Is there a gap in a qubit chain with the moves 0011 ↔ 0101 and 0100 ↔ 1000?

Each site of an infinite chain has the states |0⟩, |1⟩, and H = Σhᵢ, where hᵢ acts on 4 consecutive sites as P₁ + P₂ + P₃, with orthogonal projectors on
P₁: |0011⟩ + |0101⟩
P₂: 3|0100⟩ − |1000⟩
P₃: the span of |0001⟩, |1100⟩, |1101⟩
Bound Δ, the infimum of the positive spectrum over all finite defects and domain walls between zero-energy states.

All bounds are rounded outwards (lower ones down, upper ones up). The percentage width comes from the printed bounds, as does the percentage after “at least”, which is rounded down.

The moves conserve the count N(1). Up to period 3, the repeating patterns on which no term acts are 0 and 1.

Upper bounds. H maps a finite defect in such patterns only to other shapes and positions of it, and any positive level among these is at least Δ (z is the Bloch phase per step, tried at ±1). A search of hundreds of defects for low levels gave these examples:
- …000 1110 111… and …000 10110 111… form a closed class, which stays in place. On it 2H = [[5,1], [1,5]]. Here the lowest level is 2.
- …000 1 000… only hops, in steps of 1. On it 10H = 20 − 3z − 3z⁻¹. At z = 1 this is 7/5.
- …111 0 111… cannot move. On it H = 1.

On 5 sites, h₁+h₂ splits the strings on which it acts into connected classes:
00001 (and 8 more with this spectrum): 1
00011 00101: [[3,1], [1,1]]/2, characteristic polynomial 2x² − 4x + 1, eigenvalues (2 − √2)/2, (2 + √2)/2
00100 01000 10000: [[9,−3,0], [−3,10,−3], [0,−3,1]]/10, eigenvalues 0, 7/10, 13/10
00110 01010 (and 2 more with this spectrum): [[1,1], [1,1]]/2, eigenvalues 0, 1
01001 10001 (and 1 more with this spectrum): [[9,−3], [−3,11]]/10, characteristic polynomial 10x² − 20x + 9, eigenvalues (10 − √10)/10, (10 + √10)/10

On 7 sites, h₁+h₂+h₃+h₄ has these lowest classes:
0000100 0001000 0010000 0100000 1000000: [[19,−3,0,0,0], [−3,20,−3,0,0], [0,−3,10,−3,0], [0,0,−3,10,−3], [0,0,0,−3,1]]/10, eigenvalues 0.000557, 0.716, 1.28, 1.70, …
0001101 0010011 0010101 0100011 0100101 1000011 1000101: [[25,0,5,0,0,0,0], [0,14,5,−3,0,0,0], [5,5,10,0,0,0,0], [0,−3,0,25,5,−3,0], [0,0,0,5,14,0,−3], [0,0,0,−3,0,16,5], [0,0,0,0,−3,5,16]]/10, eigenvalues 0.553, 0.865, 1.40, 1.61, …
0001110 0010110 (and 1 more with this spectrum): [[3,1], [1,1]]/2, characteristic polynomial 2x² − 4x + 1, eigenvalues (2 − √2)/2, (2 + √2)/2
0011010 0100110 0101010 1000110 1001010 (and 1 more with this spectrum): [[15,0,5,0,0], [0,14,5,−3,0], [5,5,10,0,0], [0,−3,0,16,5], [0,0,0,5,5]]/10, characteristic polynomial 80x⁵ − 480x⁴ + 1052x³ − 1016x² + 411x − 56, eigenvalues 0.286, 0.483, 1.35, 1.80, …
1001101 1010011 1010101 1100011 1100101: [[15,0,5,0,0], [0,14,5,−3,0], [5,5,10,0,0], [0,−3,0,26,5], [0,0,0,5,15]]/10, characteristic polynomial 80x⁵ − 640x⁴ + 1924x³ − 2696x² + 1729x − 388, eigenvalues 0.473, 1.26, 1.46, 1.95, …

A short certificate, checked exactly, is M = 0.13{h₁,h₂} + 0.87{h₃,h₄} + 0.03{h₁,h₃} + 0.97{h₂,h₄} + {h₁,h₄} + ΣᵢΣ_P aᵢ(P) Pᵢ ≥ 0, where h = ΣP:
projector | a₁, a₂, a₃, a₄ | 1 − Σa
P₁ | 0.02, 0.45, 0.01, 0.24 | 0.28
P₂ | 0.05, 0.65, 0.07, −0.05 | 0.28
P₃ | 0.03, 0.03, 0.15, 0.51 | 0.28
The anticommutators have total weight 1 at each distance up to 3, as in H², and farther terms commute and have products ≥ 0. So the translates of M add up to at most H² − 0.28H, and Δ ≥ 0.28.

Lower bounds. Let εₘ be the least nonzero level of m consecutive terms with open ends. Terms more than 3 apart commute, so their products are ≥ 0, and ‖h‖ ≤ 1. Squaring the block and adding its translates, as Knabe did, then gives Δ ≥ (mεₘ − 3²)/(m − 3), which no length below makes positive. More flexibly, a semidefinite program makes Σᵢⱼhᵢhⱼ/(m − |i − j|) − γΣhᵢ/m + Y⊗1 − 1⊗Y ≥ 0 on the block, where Y acts on the excited states of m − 1 terms, within each class of strings that they connect. Over all translates Y cancels and only distant products are missing, so H² ≥ γH and Δ ≥ γ.
m | largest matrix | εₘ ≥ | in the class of | unknowns in Y | γ | seconds
4 | 10 | 0.000556 | 0000100 | 85 | 0.522 | 0.3
5 | 15 | 0.000556 | 00000100 | 259 | 0.999999 | 0.6
6 | 33 | 0.000556 | 000000100 | – | not run | 0.09
7 | 54 | 0.000556 | 0000000100 | – | not run | 0.2
8 | 105 | 0.000556 | 00000000100 | – | not run | 0.3
9 | 187 | 0.000556 | 000000000100 | – | not run | 0.6

What mattered at m = 5. Each version of that inequality is limited by a worst block state (uncertified), whose products at distance 0, 1, … add up to about the best γ, in units of its energy. With Y = 0 it has 43, 5, 51, 1, ≈0% of its energy on successive terms, whereas Y forces equal shares.
version | % of its energy in the leading parts of h | products by distance | γ
Y = 0 | P₂: 55, P₃: 45 | 1.000, −0.142, −1.512, 0.078, ≈0 | none
no products beyond distance 3 | P₃: 49, P₂: 26, P₁: 25 | 1.000, −0.022, −0.458, 0.006 | 0.526
full | P₃: 100 | 1.000, ≈0, ≈0, ≈0, ≈0 | 0.999999

So 0.999999 ≤ Δ ≤ 1, a width of under 0.001% of the upper bound. The level ε₉ ≤ 0.000557, with 42, 6, 51, 1, ≈0, ≈0, ≈0, ≈0, ≈0% of its energy on successive terms, lies at least 99% below Δ: the ends put it inside the bulk gap.